Three electrons on a sphere

Three electrons move on a continuous sphere of radius R = 3 bohr. In units of R and ħ²/mR², and with angular momenta l, H = Σ½lᵢ² + ΣV over three pairs, with V = 3/r along the chord r. E is the lowest level of symmetry ²P°.

Bounds are rounded outwards (lower ones down, upper ones up); a tiny safety margin can shift even round values. Gaps come from the printed numbers.

Shells l = 0, 1, 2, 3, … have energies 0, 1, 3, 6, … This symmetry first occurs in the configuration s²p, and has 1, 1, 2, 3, 1, 2, 3, … multiplets at kinetic energies 1, 3, 4, 7, 8, 9, 12, … So r ≤ 2 gives E ≥ 1 + 3 × 1.5 = 5.5.

In Legendre polynomials 1/r = ΣPₖ and r = 4/3 − (4/5)P₁ − (4/21)P₂ − … By exchange symmetry and angular momentum J, that state and the first of some other symmetries have these numbers of pairs.
pair | J | ⟨1/r⟩ = ⟨P₀⟩ + ⟨P₁⟩ + … | ⟨r⟩ | ²P° | ⁴Pᵉ | ²Pᵉ | ²Sᵉ
s², symmetric | 0 | 1 | 4/3 | 1 | 0 | 0 | 0
sp, antisymmetric | 1 | 1 − 1/3 = 2/3 | 8/5 | 3/2 | 2 | 1/2 | 3/2
sp, symmetric | 1 | 1 + 1/3 = 4/3 | 16/15 | 1/2 | 0 | 3/2 | 1/2
p², antisymmetric | 1 | 1 + 0 − 1/5 = 4/5 | 48/35 | 0 | 1 | 1 | 0
p², symmetric | 0 | 1 + 0 + 2/5 = 7/5 | 44/35 | 0 | 0 | 0 | 1
For ²P°, first order is 1 + 3 × (1.0000 + 1.0000 + 0.6667), so E ≤ 9.001. Bazley's V ≥ Π(ΠV⁻¹Π)⁻¹Π, with Π projecting on this configuration, puts 1/⟨r⟩ for ⟨1/r⟩, giving 1 + 3 × (0.7500 + 0.9375 + 0.4688) ≈ 7.469, but the untouched levels start at 3, so only that much is proved.

Projecting V + c on all products under a kinetic cut leaves the others above cut − 3c. For example 1/(V + 12.4) ≈ 0.0664 − 0.00958P₁ − 0.00711P₂ − 0.00554P₃ − … Against Rayleigh–Ritz there, relative to the Coulomb shift 6.74:
cut | multiplets | c | lower | upper | gap | time
4 | 2 | 0 | 4.000 | 8.439 | 66% | 8 ms
9 | 8 | 0.4 | 7.693 | 7.783 | 1.3% | 40 ms
16 | 18 | 2.7 | 7.717 | 7.751 | 0.50% | 0.15 s
27 | 38 | 6.4 | 7.726 | 7.743 | 0.25% | 0.57 s
45 | 82 | 12.4 | 7.7297 | 7.7396 | 0.15% | 2.0 s
At the last cut c = 0 would give 7.7248. Altogether 7.7297 ≤ E ≤ 7.7396. In the trial state's main configurations, the projected (and trial) state has weight 0.817 (0.810) in s²p, 0.094 (0.096) in p³, 0.074 (0.076) in spd, 0.012 (0.012) in pd² and 0.002 (0.002) in sdf, and its pairs average P₁ ≈ −0.276 (−0.277), P₂ ≈ −0.046 (−0.047) and P₃ ≈ 0.012 (0.012).

The same method encloses those other symmetries' lowest levels.
symmetry | first in | first order | lowest level | against E
⁴Pᵉ | sp² | 2 + 3 × (1.3333 + 0.8000) ≈ 8.400 | [8.1826, 8.1837] | 0.4430 to 0.4540 above
²Pᵉ | sp² | 2 + 3 × (0.3333 + 2.0000 + 0.8000) ≈ 11.400 | [9.639, 9.666] | 1.8994 to 1.9363 above
²Sᵉ | sp² | 2 + 3 × (1.0000 + 0.6667 + 1.4000) ≈ 11.200 | [9.632, 9.684] | 1.8924 to 1.9543 above